Completing the square for a linear rotor in an axial field

(a) A linear rotor has H = L² + V with V = −16 cos²θ − 2 cos³θ, in units of its rotational constant. E₀ is its lowest energy. Bound E₀ from below by factorizing H, and from above by a trial state.
(b) As in (a), with V = −16 cos²θ − 4 cos³θ.

Bounds are rounded outwards (lower ones down, upper ones up). Gaps, and the percentages by which bounds miss, come from the rounded numbers as printed.

(a) The ground state has no node, so work among functions of θ alone. Here ∇²ψ = ψ″ + ψ′ cot θ, with weight sin θ. With c = cos θ ∈ [−1, 1], V = −2c³ − 16c².

For real W(θ), integrating ‖ψ′ + Wψ‖² by parts gives H = A†A + U, with A = d/dθ + W and U = V + div W − W², where div W = W′ + W cot θ. As A†A ≥ 0, E₀ ≥ inf U, and a number lies under U if the difference can be written with no negative term.

With W = ac sin θ, U = a²c⁴ − 2c³ + (−a² + 3a − 16)c² − a, and inf U is largest near a = 3.72. For W = 4c sin θ,
  div W = 12c² − 4 and W² = 16c² − 16c⁴
  U = 16c⁴ − 2c³ − 20c² − 4
  U + 34/3 = 16c⁴ − 2c³ − 20c² + 22/3 = 16(c² − c/16 − 13/20)² + (59/80)(c − 52/59)² + 2/4425 ≥ 0
so E₀ ≥ −34/3 > −11.34.

With W = (bc + a) sin θ, U = b²c⁴ + (2ab − 2)c³ + (a² − b² + 3b − 16)c² + (2a − 2ab)c − a² − b, and inf U is largest near a = 1.13 and b = 2.65. For W = (8c/3 + 1) sin θ,
  div W = 8c² + 2c − 8/3 and W² = −64c⁴/9 − 16c³/3 + 55c²/9 + 16c/3 + 1
  U = 64c⁴/9 + 10c³/3 − 127c²/9 − 10c/3 − 11/3
  U + 177/16 = (64/9)(c² + 15c/64 − 1)² + (161/576)(c + 1)(1 − c) + 1/192 ≥ 0
so E₀ ≥ −177/16 > −11.07.

Upper bound. The mean energy of any trial state is at least E₀. Take ψ = 1 + 6c, so that ψ′ = −6 sin θ. Averaging over the normalized measure, ⟨cⁿ⁺²⟩/⟨cⁿ⟩ = (n + 1)/(n + 3) and odd moments vanish, so ⟨c²⟩ = 1/3 and ⟨c⁴⟩ = 1/5. Then
  norm = ⟨36c² + 12c + 1⟩ = 12 + 1 = 13
  kinetic = ⟨−36c² + 36⟩ = −12 + 36 = 24
  potential = ⟨−72c⁵ − 600c⁴ − 194c³ − 16c²⟩ = −120 − 16/3 = −376/3
and E₀ ≤ (24 − 376/3)/13 = −304/39 < −7.79.

A more flexible state does better. Take ψ = 1 + 17c/2 + 35c²/2, so that ψ′ = (−35c − 17/2) sin θ. With ⟨c⁶⟩ = 1/7 as well,
  norm = ⟨1225c⁴/4 + 595c³/2 + 429c²/4 + 17c + 1⟩ = 245/4 + 143/4 + 1 = 98
  kinetic = ⟨−1225c⁴ − 595c³ + 4611c²/4 + 595c + 289/4⟩ = −245 + 1537/4 + 289/4 = 423/2
  potential = ⟨−1225c⁷/2 − 5495c⁶ − 9949c⁵/2 − 1750c⁴ − 274c³ − 16c²⟩ = −785 − 350 − 16/3 = −3421/3
and E₀ ≤ (423/2 − 3421/3)/98 = −5573/588 < −9.47.

So −11.07 ≤ E₀ ≤ −9.47, a gap of 21% of the zero-point energy (7.56). Numerically (uncertified) E₀ ≈ −10.443. On the same scale the lower bounds −11.34 and −11.07 miss it by 12% and 8.3%, and the upper bounds −7.79 and −9.47 by 35% and 13%. In the numerical state, and for the last W, ⟨A†A⟩ makes up 22% of E₀ + 177/16 and ⟨U + 177/16⟩ the other 78%.

(b) With c = cos θ ∈ [−1, 1], V = −4c³ − 16c².

With W = ac sin θ, U = a²c⁴ − 4c³ + (−a² + 3a − 16)c² − a, and inf U is largest near a = 4.02. For W = 4c sin θ,
  div W = 12c² − 4 and W² = 16c² − 16c⁴
  U = 16c⁴ − 4c³ − 20c² − 4
  U + 127/10 = 16c⁴ − 4c³ − 20c² + 87/10 = 16(c² − c/8 − 2/3)² + (1 − c)(19/12 − 13c/12) + 1/180 ≥ 0
so E₀ ≥ −127/10 = −12.7.

With W = (bc + a) sin θ, U = b²c⁴ + (2ab − 4)c³ + (a² − b² + 3b − 16)c² + (2a − 2ab)c − a² − b, and inf U is largest near a = 2.07 and b = 2.01. For W = (2c + 2) sin θ,
  div W = 6c² + 4c − 2 and W² = −4c⁴ − 8c³ + 8c + 4
  U = 4c⁴ + 4c³ − 10c² − 4c − 6
  U + 195/16 = 4c⁴ + 4c³ − 10c² − 4c + 99/16 = (c − 11/12)²[(c + 1)(4c + 22/3) + 107/4356] + (64/1089)(c − 55/192)² ≥ 0
so E₀ ≥ −195/16 > −12.188.

With W = (kc² + bc + a) sin θ, U = k²c⁶ + 2bkc⁵ + (2ak + b² − k²)c⁴ + (2ab − 2bk + 4k − 4)c³ + (a² − 2ak − b² + 3b − 16)c² + (−2ab + 2a − 2k)c − a² − b, and inf U is largest near a = 2.75, b = 2.07 and k = −0.753. For W = (−23c²/30 + 31c/15 + 83/30) sin θ,
  div W = −46c³/15 + 31c²/5 + 106c/15 − 31/15 and W² = −529c⁶/900 + 713c⁵/225 + 503c⁴/900 − 3286c³/225 − 6863c²/900 + 2573c/225 + 6889/900
  U = 529c⁶/900 − 713c⁵/225 − 503c⁴/900 + 1696c³/225 − 1957c²/900 − 983c/225 − 8749/900
  U + 178/15 = (c + 1)(1 − c)[(c − 3/4)²[(c + 1)(23/8 − 529c/900) + 9089/14400] + (163/720)(c − 7/8)²] ≥ 0
so E₀ ≥ −178/15 > −11.867.

Upper bound. Take ψ = 1 + 4c, so that ψ′ = −4 sin θ. Averaging over the normalized measure, ⟨cⁿ⁺²⟩/⟨cⁿ⟩ = (n + 1)/(n + 3) and odd moments vanish, so ⟨c²⟩ = 1/3 and ⟨c⁴⟩ = 1/5. Then
  norm = ⟨16c² + 8c + 1⟩ = 16/3 + 1 = 19/3
  kinetic = ⟨−16c² + 16⟩ = −16/3 + 16 = 32/3
  potential = ⟨−64c⁵ − 288c⁴ − 132c³ − 16c²⟩ = −288/5 − 16/3 = −944/15
and E₀ ≤ (32/3 − 944/15)/(19/3) = −784/95 < −8.252.

A more flexible state does better. Take ψ = 1 + 15c + 24c², so that ψ′ = (−48c − 15) sin θ. With ⟨c⁶⟩ = 1/7 as well,
  norm = ⟨576c⁴ + 720c³ + 273c² + 30c + 1⟩ = 576/5 + 91 + 1 = 1036/5
  kinetic = ⟨−2304c⁴ − 1440c³ + 2079c² + 1440c + 225⟩ = −2304/5 + 693 + 225 = 2286/5
  potential = ⟨−2304c⁷ − 12096c⁶ − 12612c⁵ − 4488c⁴ − 484c³ − 16c²⟩ = −1728 − 4488/5 − 16/3 = −39464/15
and E₀ ≤ (2286/5 − 39464/15)/(1036/5) = −2329/222 < −10.490.

So −11.867 ≤ E₀ ≤ −10.490, a gap of 17% of the zero-point energy (8.17). Numerically (uncertified) E₀ ≈ −11.8324. On the same scale the lower bounds −12.700, −12.188 and −11.867 miss it by 11%, 4.4% and 0.42%, and the upper bounds −8.252 and −10.490 by 44% and 16%. In the numerical state, and for the last W, ⟨A†A⟩ makes up 5% of E₀ + 178/15 and ⟨U + 178/15⟩ the other 95%.